One electron on the bare nuclei of C₄H₅F₃ (SMILES FC(F)(F)C1CC1)

The 12 nuclei of C₄H₅F₃ are fixed by this idealized Z-matrix, in bohr and degrees:
F1
C2 F1 2.55
F3 C2 2.55 F1 108
F4 C2 2.56 F1 108 F3 −117
C5 C2 2.81 F1 110.5 F3 121
C6 C5 2.86 C2 121.5 F1 85
C7 C6 2.84 C5 60 C2 111
H8 C5 2.05 C2 110 F1 −60
H9 C6 2.05 C5 118.5 C7 −107
H10 C6 2.05 C5 118 C7 108
H11 C7 2.05 C5 118.5 C6 107
H12 C7 2.05 C5 118 C6 −108
One nonrelativistic electron in ℝ³ has H = −½Δ − Σ Zᵢ/rᵢ in atomic units. We enclose the deepest levels of this ion, C₄H₅F₃⁵⁵⁺.

Bounds are rounded outwards (lower ones down, upper ones up). Percentages come from the printed numbers.

Near a nucleus Z, the other 11 attract by Φ + U₁ + U₂ + …, where the multipole Uₗ has the angular mean square (Mₗrˡ)²/(2l+1), so M₁ is the field. Its 1s level should be near e = −Z²/2 − Φ. Distances are shown rounded, but all sums use them unrounded.
F1: Φ = 6/2.55 + 2×9/4.13 + 6/4.41 + 6/6.14 + 6/7.02 + 1/4.92 + 1/6.30 + 1/7.38 + 1/7.69 + 1/8.61 ≈ 10.649, so e ≈ −51.149. The fields, 0.92 from C2, 0.53 from F3, 0.53 from F4, 0.31 from C5 and 7 more, combine to M₁ = 2.31; M₂ = 0.534 and M₃ = 0.150.
F3: Φ = 9/4.13 + 6/2.55 + 9/4.14 + 6/4.41 + 6/7.02 + 6/6.12 + 1/4.91 + 1/7.68 + 1/8.61 + 1/6.28 + 1/7.38 ≈ 10.647, so e ≈ −51.147. The fields, 0.92 from C2, 0.53 from F1, 0.52 from F4, 0.31 from C5 and 7 more, combine to M₁ = 2.31; M₂ = 0.533 and M₃ = 0.150.
F4: Φ = 9/4.13 + 6/2.56 + 9/4.14 + 6/4.44 + 6/5.43 + 6/5.46 + 1/6.19 + 1/4.94 + 1/7.40 + 1/4.99 + 1/7.43 ≈ 11.083, so e ≈ −51.583. The fields, 0.92 from C2, 0.53 from F1, 0.52 from F3, 0.30 from C5 and 7 more, combine to M₁ = 2.26; M₂ = 0.493 and M₃ = 0.144.

Cutting space into disjoint balls and their exterior, with Neumann conditions, lowers every level. For a nucleus alone in a ball of radius d, the slopes of hydrogen's regular s and p solutions at Zd give floors, in units of Z²: F (d = 1) has its first two levels above −0.501×81 and −0.149×81; C (d = 0.7) has no level under −0.522×36; H (d = 0.6) has no level under −2.557. In C2's ball the others attract by at most Σ Z/(distance − 0.7) ≈ 2×9/1.85 + 9/1.86 + 6/2.11 + 2×6/4.25 + 1/3.30 + 2×1/4.64 + 1/5.91 + 1/5.92, which rounds up to 21.4. The exterior's potential is harmonic, so it is lowest on some ball's surface. For each ball, here are that attraction, the floors under its first two levels, and the floor under the potential on its surface.
ball | others | first | second | surface
F1, F3 | 14.5 | −55.1 | −26.6 | −23.5
C2 | 21.4 | −40.2 | – | −30.0
F4 | 15.1 | −55.7 | −27.2 | −24.1
C5 | 17.6 | −36.4 | – | −26.2
C6, C7 | 14.4 | −33.2 | – | −23.0
H8 (the worst H) | 15.9 | −18.5 | – | −17.6
So at most 3 levels lie under ρ = −40.2, set by C2's first level, and the ground energy is at least −55.7, against −1568 for the united atom. The balls tried give no ρ a full hartree above the 1s levels of C, so those aren't enclosed.

With that count, Temple's lower bound lies about σ²/(−40.2 − e) under the energy of a trial function with variance σ². A plain 1s has σ² ≈ M₁²/Z² + 9M₂²/2Z⁴ + 45M₃²/Z⁶. The factor 1 + Σ Uₗ(1/(lZ²) + r/((l+1)Z)), over l ≤ L, cancels those multipoles and gains about 9M₁²/4Z⁴ + 15M₂²/2Z⁶ + 525M₃²/8Z⁸.
F1: σ² ≈ 2.31²/81 + 0.534²/1458 + 0.150²/11810 ≈ 0.066, and with every remainder bounded it is at most 0.066, costing 0.066/10.9 = 0.0061. Polarizing gains 0.0018 + 4.0×10⁻⁶ + 3.4×10⁻⁸, and leaves σ² ≤ 0.00032, 2.8×10⁻⁵, 2.5×10⁻⁵ for L = 1, 2, 3.
F3: σ² ≈ 2.31²/81 + 0.533²/1458 + 0.150²/11810 ≈ 0.066, and with every remainder bounded it is at most 0.066, costing 0.066/10.9 = 0.0061. Polarizing gains 0.0018 + 4.0×10⁻⁶ + 3.4×10⁻⁸, and leaves σ² ≤ 0.00032, 2.8×10⁻⁵, 2.5×10⁻⁵ for L = 1, 2, 3.
F4: σ² ≈ 2.26²/81 + 0.493²/1458 + 0.144²/11810 ≈ 0.063, and with every remainder bounded it is at most 0.064, costing 0.064/11.4 = 0.0056. Polarizing gains 0.0018 + 3.4×10⁻⁶ + 3.2×10⁻⁸, and leaves σ² ≤ 0.00027, 2.6×10⁻⁵, 2.3×10⁻⁵ for L = 1, 2, 3.

Lehmann's method treats the 3 functions together: if (H−λ)(H−ρ) is negative on the span of m of them, m levels lie between λ and ρ. Terms between sites are bounded by Cauchy–Schwarz. This and Ritz's upper bounds take 0.3 s of interval arithmetic. The table has each level's enclosure without polarization, its widths before rounding as L grows, and the best enclosure.
level | near | L=0 | widths at L=1, 2, 3 | best | width/Φ
1 | F4 | [−51.5887, −51.5830] | 2×10⁻⁵, 2×10⁻⁶, 2×10⁻⁶ | [−51.584827, −51.584824] | 3×10⁻⁵%
2 | F1 | [−51.1550, −51.1488] | 3×10⁻⁵, 2×10⁻⁶, 2×10⁻⁶ | [−51.150704, −51.150701] | 3×10⁻⁵%
3 | F3 | [−51.1532, −51.1471] | 3×10⁻⁵, 2×10⁻⁶, 2×10⁻⁶ | [−51.148971, −51.148968] | 3×10⁻⁵%

Only the rounding of the Z-matrix makes Φ differ within {F1, F3}, which symmetry would make equivalent. The F levels spread over at least 0.435, from F4 up to F3. To more digits F1's e is in [−51.1488677, −51.1488676], so level 2 lies between 0.00183 and 0.00184 below it. The balls' −55.7 was 8.0% too low.